Bound states of a waveguide junction with three leads

· · · A · ·
· · · B C ·
D E F G H I
· J · K · ↓
← L M N · ·
· · ↓ · · ·

The lettered columns are 5, 4, 5, 5, 4 and 3 wide, and the rows, from the top, 5, 5, 3, 5 and 4 high. Each arrow continues its row or column to infinity. With hard walls, bound the eigenvalues λₙ of −∇² below the continuum.

Bounds are rounded outwards (lower ones down, upper ones up). Gaps and binding energies come from the printed numbers.

The leads are 3, 4 and 5 wide, so the continuum's edge is π²/25 = 0.3947842. Hersch's method gives each shared border its own number p, and adds p∫ψ² over that border to the energy on one side and −p∫ψ² on the other, which changes nothing in total. Each piece then separates into intervals with these Robin coefficients at their ends (∞ at walls), and λ₁ is at least the lowest piece's level. The table gives each interval's two coefficients and its ground state, with rounded constants and coordinates measured within the piece, and adds up the exact levels, each rounded down.

piece | x ends: ground state | y ends: ground state | level ≥
A | (∞, ∞): sin(πx/5) | (−0.44, ∞): sinh(0.428(5−y)) | 0.394 − 0.184 = 0.210
B | (∞, 0.14): sin(0.384x) | (0.03, 0.44): sin(0.239(5−y) + 0.50) | 0.147 + 0.057 = 0.204
C | (−0.14, ∞): sin(0.275(4−x)) | (0.08, ∞): sin(0.358(5−y)) | 0.075 + 0.128 = 0.203
D | (∞, −0.94): sinh(0.940x) | (∞, ∞): sin(πy/3) | −0.884 + 1.096 = 0.212
E | (0.94, −0.57): sinh(0.567x + 0.70) | (0.52, ∞): sin(0.730(3−y)) | −0.322 + 0.532 = 0.210
F | (0.57, −0.94): cosh(0.940x + 0.70) | (∞, ∞): sin(πy/3) | −0.884 + 1.096 = 0.212
G | (0.94, 0.2): sin(0.348x + 0.35) | (0.43, −0.03): cos(0.291y − 0.98) | 0.120 + 0.084 = 0.204
H | (−0.2, 0.69): sinh(0.0970(4−x) + 0.14) | (∞, −0.08): sin(0.467y) | −0.010 + 0.218 = 0.208
I | (−0.69, ∞): sinh(0.665(3−x)) | (0.94, ∞): sin(0.810(3−y)) | −0.443 + 0.656 = 0.213
J | (∞, ∞): sin(πx/4) | (−0.62, −0.52): cosh(0.640(5−y) − 1.1) | 0.616 − 0.410 = 0.206
K | (∞, ∞): sin(πx/5) | (0.23, −0.43): cosh(0.433y + 0.59) | 0.394 − 0.188 = 0.206
L | (0.64, −0.39): sinh(0.381x + 0.69) | (∞, 0.62): sin(0.594y) | −0.145 + 0.353 = 0.208
M | (0.39, −0.32): sinh(0.317x + 1.1) | (0.43, ∞): sin(0.557(4−y)) | −0.101 + 0.310 = 0.209
N | (0.32, ∞): sin(0.440(5−x)) | (∞, −0.23): sin(0.121y) | 0.193 + 0.014 = 0.207

The lead at L, with p = −0.64, has π²/16 − 0.64² ≥ 0.207, the lead at M, with p = −0.43, has π²/25 − 0.43² ≥ 0.209 and the lead at I, with p = −0.94, has π²/9 − 0.94² ≥ 0.213. So λ₁ ≥ 0.203.

Cutting off a lead 1.5 widths down with a Robin wall of coefficient κ leaves a tail that costs at least its threshold minus κ². So λₙ is at least the smaller of that and the cut region's n-th level, which finite elements bound by Lehmann–Goerisch. The same functions, with tails that decay at the rate κ, give upper bounds. Binding is the edge minus the upper bound.

n | widest lead's κ | lower | upper | binding/edge | gap/binding
1 | 0.4137 | 0.223530 | 0.223534 | 43.4% | 0.0023%
2 | 0.1498 | 0.372289 | 0.372316 | 5.69% | 0.12%

Neumann cuts at the arrows' tails (Robin ones in narrower leads) leave level 3 at or above 0.4184, so exactly two levels lie below the edge. The maps give the trial probabilities in percent (uncertified), with the sign of ψ, or ± where both signs matter.

n = 1, with under 1% in the leads:
 ·  ·  ·  2  ·  ·
 ·  ·  · 43 20  ·
<1 <1 <1 24  8 <1
 · <1  ·  3  ·  ·
 · <1 <1 <1  ·  ·

n = 2, with 37% in the leads:
  ·   ·   ·  <1   ·   ·
  ·   ·   ·  −1  <1   ·
 <1  <1  <1  +1  <1  <1
  ·  +1   ·  +6   ·   ·
  ·  +6 +37 +11   ·   ·